Is there a gap in a qutrit chain with the moves 00 ↔ 22 and 01 ↔ 12?

Each site of an infinite chain has the states |0⟩, |1⟩, |2⟩, and H = Σhᵢ, where hᵢ acts on 2 consecutive sites as P₁ + P₂ + P₃, with orthogonal projectors on
P₁: 2|00⟩ − 3|22⟩
P₂: 2|01⟩ − 3|12⟩
P₃: |21⟩
Bound Δ, the infimum of the positive spectrum over all finite defects and domain walls between zero-energy states.

All bounds are rounded outwards (lower ones down, upper ones up).

The moves conserve the count N(1). Up to period 3, the repeating patterns on which no term acts are 1 and 02.

On 3 sites, h₁+h₂ splits the strings on which it acts into connected classes:
000 022 220: [[8,−6,−6], [−6,9,0], [−6,0,9]]/13, eigenvalues 0, 9/13, 17/13
001 012 100 122 221: [[8,−6,0,0,−6], [−6,13,0,−6,0], [0,0,4,−6,0], [0,−6,−6,18,0], [−6,0,0,0,22]]/13, eigenvalues 0.0570, 0.232, 1, 1.77, …
002 200 222: [[4,0,−6], [0,4,−6], [−6,−6,18]]/13, eigenvalues 0, 4/13, 22/13
010 120 (and 1 more with this spectrum): [[4,−6], [−6,9]]/13, eigenvalues 0, 1
011 121 (and 1 more with this spectrum): [[4,−6], [−6,22]]/13, characteristic polynomial 13x² − 26x + 4, eigenvalues (13 − 3√13)/13, (13 + 3√13)/13
021 (and 2 more with this spectrum): 1

Lower bounds. Let εₘ be the least nonzero level of m consecutive terms with open ends. Terms more than 1 apart commute, so their products are ≥ 0, and ‖h‖ ≤ 1. Squaring the block and adding its translates, as Knabe did, then gives Δ ≥ (mεₘ − 1)/(m − 1), which no length below makes positive. A semidefinite program also looks for a γ for which H² − γH splits into positive m-term pieces and positive distant products, so Δ ≥ γ.
m | largest matrix | εₘ ≥ | in the class of | unknowns in the program | γ | seconds
2 | 5 | 0.0569 | 001 | 3 | fails (≈ −0.82) | 0.03
3 | 10 | 0.0456 | 0010 | 32 | fails (≈ −0.14) | 0.07
4 | 22 | 0.0285 | 00102 | 201 | fails (≈ −0.00090) | 0.2
5 | 47 | 0.0238 | 001020 | – | not run | 0.1
6 | 94 | 0.0164 | 0010202 | – | not run | 0.3
7 | 244 | 0.0142 | 00102020 | – | not run | 0.7

Upper bounds. H maps a finite defect in such patterns only to other shapes and positions of it, and any positive level among these is at least Δ (z is the Bloch phase per step, tried at ±1). A search of dozens of defects for low levels gave these examples:
- …111 2020… and …111 01 0202… form a closed class, which stays in place. On it 13H = [[9,−6], [−6,4]]. Here there is 1 zero mode, and the next level is 1.
- …111 0 111… and …111 2 111… form a closed class, which stays in place. On it 13H = [[4,−6], [−6,22]]. Here the lowest level is (13 − 3√13)/13 ≤ 0.1680.
- …0202 2 2020… and …2020 0 0202… form a closed class, which travels in steps of 2. On it 13H = [[18,−6−6z⁻¹], [−6−6z,8]]. Its rank is 1 at z = 1, with null vector (2, 3), but 2 at z = −1. So a band rises continuously from zero, as about 0.43 times the squared change in wave number.

Hence Δ = 0, and no block of any length could give a positive bound.